Lower bounds from smaller clusters, for charges (+2, +3, −2, −3) of masses (3, 1.5, 1, 1) in a plane

Four point charges move in a continuous plane, with H = Σ pᵢ²/2mᵢ + Σᵢ<ⱼ qᵢqⱼ/rᵢⱼ and ħ = 1. Particles 1 to 4 have charges +2, +3, −2, −3 and masses 3, 1.5, 1, 1. E is the bottom of the spectrum, at zero total momentum. Labels such as 13 name groups of particles. Bound E by splitting H.

Bounds are rounded outwards (lower ones down, upper ones up), with each ν in the sums over pairs rounded down. Gaps, and percentages of them, come from the printed numbers.

If H is split into pieces, E is at least the sum of their ground energies. An attraction −g/r with kinetic energy νk²/2, where the momentum k is conjugate to the separation, has the ground energy −2g²/ν. An isolated pair has ν = 1/mᵢ + 1/mⱼ:
attracting pairs | g | ν | energy alone
13 | 4 | 4/3 | −24
14 | 6 | 4/3 | −54
23 | 6 | 5/3 | −43.2
24 | 9 | 5/3 | −97.2

Drop the repulsions (12, 34) and divide each particle's kinetic energy equally among its attractions. Rounded down, the pairs get ν₁₃ = ν₁₄ = 2/3; ν₂₃ = ν₂₄ = 5/6, so E ≥ −2[16/(2/3) + 36/(2/3) + 36/(5/6) + 81/(5/6)] = −436.80. Better, particle 1 gives 0.29 to 13 and 0.71 to 14; 2 gives 0.15 to 23 and 0.85 to 24; 3 gives 0.38 to 13 and 0.62 to 23; 4 gives 0.48 to 14 and 0.52 to 24. Then ν₁₃ = 0.4766; ν₁₄ = 0.7166; ν₂₃ = 0.72; ν₂₄ = 1.086, and E ≥ −2[16/0.4766 + 36/0.7166 + 36/0.72 + 81/1.086] ≥ −416.79.

At zero total momentum p₁ can be eliminated, and any combination Σcₙpₙ with cⱼ − cᵢ = 1 (and c₁ = 0) is conjugate to the separation of i and j. A semidefinite program picks
k₁₃ = 0.378p₂ + p₃ + 0.262p₄, ν₁₃ = 0.75
k₁₄ = 0.564p₂ + 0.36p₃ + p₄, ν₁₄ = 0.96
k₂₃ = −0.395p₂ + 0.605p₃ − 0.145p₄, ν₂₃ = 1.141
k₂₄ = −0.54p₂ − 0.168p₃ + 0.46p₄, ν₂₄ = 1.402
To three decimals, Σνk² is 0.999p₂² + 1.332p₃² + 1.332p₄² + 0.666p₂·p₃ + 0.666p₂·p₄ + 0.667p₃·p₄, and twice the kinetic energy is p₂² + 1.333p₃² + 1.333p₄² + 0.667p₂·p₃ + 0.667p₂·p₄ + 0.667p₃·p₄. Unrounded, the latter minus the former is positive semidefinite. So E ≥ −2[16/0.75 + 36/0.96 + 36/1.141 + 81/1.402] ≥ −296.32.

A triple can also keep part of a repulsion. Each takes a positive part of the kinetic form, which fixes its three ν (rounded here, with their shares of the isolated values; the rest of each is spent in triples that lack that pair). Its energy is at least inf (hφ)/φ for its Hamiltonian h and any φ > 0 (Barta). Here log φ is a polynomial of 255 terms in compactified distances, and Bernstein expansions verify the infimum. With optimized shares:
134: potential −2.4/r₁₃ − 1.14/r₁₄ + 1.56/r₃₄, with ν₁₃ = 0.6252 (47%), ν₁₄ = 0.2372 (18%), ν₃₄ = 0.1635 (8.2%). Its pair 13 alone would have −18.43, and the triple is above −18.798.
234: potential −4.68/r₂₃ − 3.42/r₂₄ + 4.44/r₃₄, with ν₂₃ = 1.0447 (63%), ν₂₄ = 0.5996 (36%), ν₃₄ = 0.3475 (17%). Its pair 23 alone would have −41.93, and the triple is above −46.493, by a smaller φ of 107 terms.
123: potential −1.6/r₁₃ − 1.32/r₂₃ + 0.96/r₁₂, with ν₁₃ = 0.4971 (37%), ν₂₃ = 0.4379 (26%), ν₁₂ = 0.0356 (3.6%). Its pair 13 alone would have −10.30, and the triple is above −15.375, by a smaller φ of 71 terms.
124: potential −4.86/r₁₄ − 5.58/r₂₄ + 5.04/r₁₂, with ν₁₄ = 1.025 (77%), ν₂₄ = 1.057 (63%), ν₁₂ = 0.221 (22%). Its pair 24 alone would have −58.91, and the triple is above −65.503.
So E ≥ −18.798 − 46.493 − 15.375 − 65.503 ≥ −146.17.

From above, 200 correlated Gaussians give E ≤ −127.64, in ball arithmetic. Relative to that energy:
pieces | E ≥ | gap | seconds
pairs, equal shares | −436.80 | 242% | –
pairs, tuned shares | −416.79 | 227% | –
pairs, mixed momenta | −296.32 | 132% | 0.05
triples | −146.17 | 15% | 320
Thus −146.17 ≤ E ≤ −127.64, from the row for triples. Triples close 89% of the gap that pairs leave.

The rest is uncertified. The triples' own trial energies add up to −142.60, so up to about 19% of their gap comes from bounding them, and the rest from the splitting. With the repulsions dropped, the best triples would give about −283. In the Gaussian state the repulsion is 44.9 (12) and 41.2 (34), or 51% of the pairs' gap of 168.68. Each triple's mean in that state exceeds its bound. The last column is the loss, relative to |E|, of the best splitting without that triple and its copies.
triple | mean | excess, over all copies | loss without it
134 | −15.144 | 3.654 | 1.7%
234 | −39.099 | 7.394 | 19%
123 | −12.212 | 3.163 | 1.3%
124 | −61.186 | 4.317 | 33%

The relaxations' optimal ⟨1/r⟩, beside the Gaussian state's:
pairs | coupling | pairs' optimum | triples' optimum | Gaussians
12 | +6 | dropped | 7.0 | 7.49
13 | −4 | 21.3 | 13 | 10.8
14 | −6 | 25.0 | 14 | 11.6
23 | −6 | 21.0 | 12 | 9.55
24 | −9 | 25.7 | 18 | 19.0
34 | +6 | dropped | 5.8 | 6.87